Zero-point energy of ⁷⁵As¹H⁺ from local energies

The ²Π state of ⁷⁵As¹H⁺, not rotating and with electron spin ignored, is modelled in cm⁻¹ on the whole line by

H = −43.4 d²/dx² + V, V = 27790y² + 1100y³ + 1700y⁴, y = 1 − e⁻ˣ < 1.

Here x = 1.6(r − 1.534) for a bond length r in Å, and the reduced mass 0.99445 u gives the kinetic coefficient K = 43.4. V was fitted to CCSD(T)/def2-TZVPP energies from 1.22 to 2.19 Å (rms error 5 cm⁻¹ about its unrounded minimum) and made to keep a single well outside that range; the rounded numbers define H.

Enclose the lowest eigenvalue E₀, and test the spectroscopic formulas for ⁷⁵As¹H⁺ against it. All claims are about this model, not about experiment.

Bounds, including any figure marked "at least", are rounded outwards (lower ones down, upper ones up). Slacks and percentages come from the printed numbers.

Expanding, V = 27790(x² − 0.9604x³ + 0.5851x⁴ + …). Perturbation theory then gives levels Y₀₀ + ωₑ(v + ½) − ωₑxₑ(v + ½)², with ωₑ = 2√(43.4·27790) = 2196.4389, ωₑxₑ = 36.9683 and Dunham's constant Y₀₀ = 0.7660.

A Morse curve D(y − η)² has levels (2v + 1)√(KD)(1 − η) − K(v + ½)². With D = 27700 and η = −0.00052, V minus that curve is about −0.00749 − 28.81y + 90y² + 1100y³ + 1700y⁴, which is at least −1.2 (lowest at y = 0.067). So

E₀ ≥ √(43.4·27700)·1.00052 − 43.4/4 − 1.2 ≥ 1084.9.

For A = d/dx + W(y), H = K A†A + U with U = V − KW² + K(1 − y)dW/dy, so E₀ ≥ min U. A linear W repeats the Morse comparison. A term wy² in W would cancel the 1100y³ at w ≈ 0.500, and keeps U bounded below for |w| < √(1700/43.4) = 6.26. Take

W = −0.4803 + 25.325y + 0.497y²,
U ≈ 1089.09 − 0.1651y − 67.25y² + 7.49y³ + 1689y⁴.

U has minima 1088.43 at y = −0.142 and 1088.42 at y = 0.140, so E₀ ≥ 1088.4. That removes 73% of the Morse bound's slack. It is still 1.3 under the best upper bound below, 1089.715440. In an uncertified grid solution the discarded K⟨A†A⟩ accounts for 0.0046 cm⁻¹, and the rest is the mean of U above the bound.

From above, take φ = exp(−24.93x − 25.4e⁻ˣ). Integrating by parts, 50.8⟨yⁿ⁺¹⟩ = (0.94 − n)⟨yⁿ⟩ + n⟨yⁿ⁻¹⟩, so ⟨y⟩ = 0.01850, ⟨y²⟩ = 0.019663184, ⟨y³⟩ = 0.00031821 and ⟨y⁴⟩ = 0.00114831. The kinetic energy is 43.4·24.93/2, and

E₀ ≤ ⟨H⟩ ≈ 540.98100 + 546.43989 + 0.35003 + 1.95212, at most 1089.7231.

The local energy Hφ/φ ≈ 1092.77 − 66.14y − 209.9y² + 1100y³ + 1700y⁴ has variance σ² = 46.510. Also V ≥ 27800(y + 0.001)² − 8, which puts E₁ above 3192. Temple's inequality, E₀ ≥ ⟨H⟩ − σ²/(E₁ − ⟨H⟩), then lowers ⟨H⟩ by 46.510/(3192 − 1089.7231) ≈ 0.02212, to E₀ ≥ 1089.7009.

Now multiply φ by a polynomial F(y). Any positive ψ gives Barta's bound E₀ ≥ min Hψ/ψ, which is the factorization with W = −ψ′/ψ; a linear program chooses F for it. Temple's bound uses the F of lowest energy (Ritz's). Each slack is the distance below 1089.715440, relative to the anharmonic shift |E₀ − ωₑ/2| = 8.50.

degree ≤ | Barta | slack | Temple | slack | Ritz (upper) | time
0 | 1037.9 | 610% | 1089.7009 | 0.17% | 1089.7231 | 200 ms
2 | 1086.5 | 38% | 1089.704 | 0.13% | 1089.7218 | 400 ms
4 | 1087.7 | 24% | 1089.71467 | 0.0091% | 1089.71562 | 500 ms
6 | 1089.60 | 1.4% | 1089.715431 | 0.00011% | 1089.715441 | 600 ms
8 | 1089.7109 | 0.053% | 1089.715439 | 1.2×10⁻⁵% | 1089.715440 | 1.1 s

Barta's certificate for degree ≤ 6 is F = 1 + 0.011527y + 0.03675y² − 0.1328y³ − 0.296y⁴ − 0.208y⁵. Its local energy dips to 1089.614 at y = −0.295, 1089.607 at y = −0.027 and 1089.607 at y = 0.202, while φ has an rms width of 0.14 in y. Sturm's theorem shows that neither F nor (H − 1089.6)(Fφ)/φ has a root with y ≤ 1.

Barta's bound passes Temple's for φ alone at degree 8. For ⁷⁵As¹H⁺ the best enclosure is 1089.715439 ≤ E₀ ≤ 1089.715440 cm⁻¹. Hence ωₑ/2 = 1098.22 is too high by at least 8.5, ωₑ/2 − ωₑxₑ/4 = 1088.977 is too low by at least 0.73 and ωₑ/2 − ωₑxₑ/4 + Y₀₀ = 1089.7434 is too high by at least 0.027.

Gaps and ratios use the printed bounds unless stated. Intermediate decimals and uncertified values are each rounded from full precision. The final lower bound is the table's at degree 8, and the worked certificates are lower rungs.